Is there a complete gap above band 5 of a hexagonal lattice with plane group p6?

An atom in the infinite continuum has H = −∇² + V with

V = 8 [cos(3x − 2y) + cos(2x + y) + cos(x − 3y)] − 3 [cos 3x + cos 3y + cos(3x − 3y)].

The coordinates are the phases bᵢ·r of the cell's reciprocal basis, so ∇² = ∂x² + ∂x∂y + ∂y², with energies in units of ħ²b₁²/2m. Reciprocal vectors G = (h, j) have integer entries, and |G|² = h² + hj + j². Bound Δ = min E₆(k) − max E₅(k), over the whole Brillouin zone of the primitive cell.

Bounds are rounded outwards (lower ones down, upper ones up), and squared distances are rounded up. Percentages and bounds on Δ come from the printed numbers, unless marked “before rounding” or “by slope”.

Term by term V ≥ −(8×3 + 3×3) = −33, and subdividing the cell proves V ≥ v = −21.1. Treated as separate oscillators (uncertified), the wells give no gap above band 5, to the digits shown.

well at (in units of π) | per primitive cell | V | curvatures κ | quanta √(2κ) | lowest level
(2/3, 4/3) | 2 | −21.0 | 82.5, 82.5 | 12.8, 12.8 | −8.2
(0.10, 0.70) | 6 | −14.3 | 6.62, 107 | 3.64, 14.6 | −5.2

Symmetry and time reversal leave 1/6 of the zone, a triangle with corners Γ = (0, 0), K′ = (2/3, −1/3) and K = (1/3, 1/3), where |k|² ≤ 1/3. Plane waves up to a cutoff give upper bounds. On the rest H(k) ≥ d(G) = (|G| − |k|max)² − 21.1. If every d exceeds −5.7, subtracting Σ V|G⟩⟨G|V/(d + 5.7) over them (Schur) gives a lower matrix, whose levels below −5.7 are lower bounds at every k. Where a coarse search puts the edges, the two matrices give:

G² up to | waves | least d | E₅ at Γ | E₆ at Γ
3 | 13 | (√4 − 0.577)² − 21.1 ≈ −19.1 | ≤ −1.6160, no lower bound | ≤ −1.6160, no lower bound
4 | 19 | (√7 − 0.577)² − 21.1 ≈ −16.8 | ≤ −2.3338, no lower bound | ≤ −2.0784, no lower bound
13 | 55 | (√16 − 0.577)² − 21.1 ≈ −9.4 | ≤ −5.2684, no lower bound | ≤ −5.1226, no lower bound
27 | 97 | (√28 − 0.577)² − 21.1 ≈ 1.1 | [−6.8070, −5.7453] | [−6.4504, −5.7424]
49 | 187 | (√52 − 0.577)² − 21.1 ≈ 22.9 | [−5.9448, −5.9292] | [−5.8971, −5.8763]
81 | 301 | (√84 − 0.577)² − 21.1 ≈ 52.7 | [−5.93716, −5.93690] | [−5.88657, −5.88615]

With 301 waves, the symmetry points and corners show that Δ ≤ −5.8861 + 5.9372 = 0.0511:

k | levels for V = 0 | lower bands, roughly | E₅ | E₆
Γ | 0, 1 (×6) | −9.373, −9.371, −6.089, −5.937 | [−5.9372, −5.9369] | [−5.8866, −5.8861]
M = (1/2, 0) | 1/4 (×2), 3/4 (×2), 7/4 (×4) | −9.372, −9.372, −6.045, −6.033 | [−5.9846, −5.9841] | [−5.8337, −5.8332]
K′ | 1/3 (×3), 4/3 (×3) | −9.372, −9.372, −6.032, −6.021 | [−6.0215, −6.0210] | [−5.8044, −5.8038]

In between, use that H(k) − |k|² is affine in k. Cut the domain into six cells and freeze the five lowest states of each centre. Their top Ritz value is at least E₅ and convex in k, so the corners prove E₅ ≤ −5.8966:

corners | top Ritz value there
Γ, (1/6, −1/12), (1/6, 1/6) | −5.9101, −5.9359, −5.9452
(1/6, −1/12), (1/3, −1/6), (1/6, 1/6) | −5.9434, −5.9572, −5.9305
(1/6, 1/6), (1/3, −1/6), (1/3, 1/12) | −5.9567, −5.9312, −5.9745
(1/6, 1/6), (1/3, 1/12), K | −5.9673, −5.9711, −5.9913
(1/3, −1/6), (1/2, 0), K | −5.8966, −5.9749, −5.9358
(1/3, −1/6), K′, (1/2, 0) | −5.9555, −5.9925, −5.9467

For E₆, cut the domain afresh, and in each cell add to the lower matrix a large multiple of the projector on the centre's five lowest states. That has rank five, so the least eigenvalue μ is still at most E₆. For any point c, μ − |k − c|² is concave in k, so its least value at the corners bounds the whole cell. With rounded entries this gives E₆ ≥ −5.9070:

corners | μ there | c | squared distance to c | least difference
Γ, (1/3, −1/6), (1/6, 1/6) | −5.9006, −5.8558, −5.8564 | (0.08, 0) | 0.0064, 0.0498, 0.0498 | −5.9070
(1/6, 1/6), (1/3, −1/6), (1/3, 1/12) | −5.8500, −5.8602, −5.8369 | (0.26, −0.02) | 0.0262, 0.0162, 0.0237 | −5.8764
(1/6, 1/6), (1/3, 1/12), K | −5.8423, −5.8391, −5.8085 | (0.24, 0.2) | 0.0090, 0.0115, 0.0390 | −5.8513
(1/3, −1/6), (1/2, 0), (1/3, 1/12) | −5.8515, −5.8350, −5.8422 | (0.39, −0.09) | 0.0135, 0.0301, 0.0235 | −5.8657
(1/3, −1/6), K′, (1/2, 0) | −5.8440, −5.8096, −5.8476 | (0.43, −0.09) | 0.0227, 0.0577, 0.0193 | −5.8673
(1/3, 1/12), (1/2, 0), K | −5.8362, −5.8432, −5.8118 | (0.44, 0.1) | 0.0135, 0.0076, 0.0410 | −5.8528

Conversely, E₅ ≥ −5.93716 at Γ and E₆ ≤ −5.88615 there too, so Δ ≤ 0.05101. The slack is the distance to that, as a share of its size. Now bisect the worst cell repeatedly, each half keeping its parent's bound if that is better. Here the corner values and distances aren't rounded. For comparison, the last column uses only that √(E + 21.1) has slope at most 1 in k, with at least as many cells.

cells | max E₅ ≤ | min E₆ ≥ | Δ ≥ | slack | time | Δ ≥, by slope
1 + 1 | −5.8104 | −5.9788 | −0.1684 | 430% | 62 ms | −5.0623
6 + 6 | −5.8966 | −5.9066 | −0.0100 | 120% | 0.4 s | −2.5779
24 + 24 | −5.93684 | −5.88657 | 0.05027 | 1.5% | 1.8 s | −1.2684

So 0.05027 ≤ Δ ≤ 0.05101, and the gap is complete. Before rounding, the cutoff's uncertainty in the two levels behind the upper bound makes up 92% of this interval. Discarding the cells whose bounds rule them out puts the maximum within 0.037 of Γ and the minimum within 0.073 of Γ, up to symmetry.

The same proof at other depths gives:

V scaled by | max E₅ | min E₆ | Δ
0.25 | [0.3066, 0.3067] | [0.1470, 0.1471] | [−0.1597, −0.1595]
0.5 | [−1.5795, −1.5794] | [−1.5220, −1.5219] | [0.0574, 0.0576]
0.75 | [−3.6435, −3.6433] | [−3.5850, −3.5848] | [0.0583, 0.0587]
1 | [−5.93716, −5.93684] | [−5.88657, −5.88615] | [0.05027, 0.05101]

The gap opens between 0.25 and 0.5 times this depth.